A triangle in the magnetic field B = 6

The vertices are (0, 0), (5, 1) and (3, 2). Bound the lowest eigenvalue λ₁ of the continuum (−i∇ − A)², with curl A = B and hard walls.

Bounds, including that on |A|, are rounded outwards (lower ones down, upper ones up). Percentages come from the printed bounds.

The flux is 6×3.5/2π = 3.34 quanta. Take A = B(0.2x − 0.8y + 0.4, 0.2x − 0.2y − 0.5).

corner | A/B | squared
(0, 0) | (0.4, −0.5) | 0.41
(5, 1) | (0.6, 0.3) | 0.45
(3, 2) | (−0.6, −0.3) | 0.45

So |A| ≤ 0.671B, and by the triangle inequality no √λₙ moves faster than 0.671 per unit of B. If the bound so carried for level n exceeds Ritz value n − 1, Lehmann–Goerisch restores tight lower bounds below n. Each step thus spends at least one level. At B = 0, where Lehmann–Goerisch starts the chain from Liu's bound on a higher level, 9.2996 ≤ λ₁ ≤ 9.2998. Each row carries one bound to the next field, checks it against the Ritz value below it, and encloses λ₁ there.

at the old B | new B | carried bound | Ritz | λ₁
λ₂₂ ≥ 107.4 | 0.05 | (√107.4 − 0.03355)² ≥ 106.7 | λ₂₁ ≤ 101.6 | 9.299 to 9.300
λ₂₀ ≥ 99.64 | 0.1 | (√99.64 − 0.03355)² ≥ 98.97 | λ₁₉ ≤ 96.71 | 9.299 to 9.301
λ₁₉ ≥ 95.21 | 0.4 | (√95.21 − 0.2013)² ≥ 91.32 | λ₁₈ ≤ 88.66 | 9.305 to 9.306
λ₁₈ ≥ 87.96 | 0.45 | (√87.96 − 0.03355)² ≥ 87.33 | λ₁₇ ≤ 86.00 | 9.306 to 9.307
λ₁₆ ≥ 84.02 | 1 | (√84.02 − 0.36905)² ≥ 77.39 | λ₁₅ ≤ 76.33 | 9.333 to 9.334
λ₁₅ ≥ 75.70 | 1.15 | (√75.70 − 0.10065)² ≥ 73.95 | λ₁₄ ≤ 73.11 | 9.344 to 9.345
λ₁₄ ≥ 72.40 | 1.35 | (√72.40 − 0.1342)² ≥ 70.13 | λ₁₃ ≤ 69.06 | 9.361 to 9.362
λ₁₃ ≥ 68.67 | 1.8 | (√68.67 − 0.30195)² ≥ 63.75 | λ₁₂ ≤ 63.04 | 9.409 to 9.410
λ₁₂ ≥ 62.63 | 1.9 | (√62.63 − 0.0671)² ≥ 61.57 | λ₁₁ ≤ 61.03 | 9.421 to 9.422
λ₁₁ ≥ 60.59 | 2.35 | (√60.59 − 0.30195)² ≥ 55.98 | λ₁₀ ≤ 55.33 | 9.486 to 9.487
λ₁₀ ≥ 55.12 | 2.65 | (√55.12 − 0.2013)² ≥ 52.17 | λ₉ ≤ 51.52 | 9.536 to 9.538
λ₉ ≥ 51.35 | 3.25 | (√51.35 − 0.4026)² ≥ 45.74 | λ₈ ≤ 45.43 | 9.655 to 9.657
λ₈ ≥ 45.27 | 3.55 | (√45.27 − 0.2013)² ≥ 42.60 | λ₇ ≤ 42.26 | 9.724 to 9.725
λ₇ ≥ 42.12 | 4.35 | (√42.12 − 0.5368)² ≥ 35.44 | λ₆ ≤ 35.18 | 9.934 to 9.936
λ₆ ≥ 35.12 | 4.6 | (√35.12 − 0.16775)² ≥ 33.15 | λ₅ ≤ 32.87 | 10.00 to 10.01
λ₅ ≥ 32.78 | 5.35 | (√32.78 − 0.50325)² ≥ 27.27 | λ₄ ≤ 27.08 | 10.25 to 10.26
λ₄ ≥ 27.01 | 6 | (√27.01 − 0.43615)² ≥ 22.66 | λ₃ ≤ 21.09 | 10.4970 to 10.4973

After 17 steps with 601 quintic functions (5.6 s), 10.4970 ≤ λ₁ ≤ 10.4973, a width of 0.025% of the magnetic shift, which is about 10.4973 − 9.2996 = 1.1977. Also 15.61 ≤ λ₂ ≤ 15.62 and 21.08 ≤ λ₃ ≤ 21.09. The Landau bound λ₁ ≥ B reaches 57% of λ₁, and the diamagnetic bound, which is the field-free 9.2996, reaches 89%. Uncertified, the field-free state has the position covariance C ≈ [0.149, 0.0253; 0.0253, 0.0534], so its shift B² det C/tr C ≈ 1.30 in the best linear gauge is 1.09 times the true one.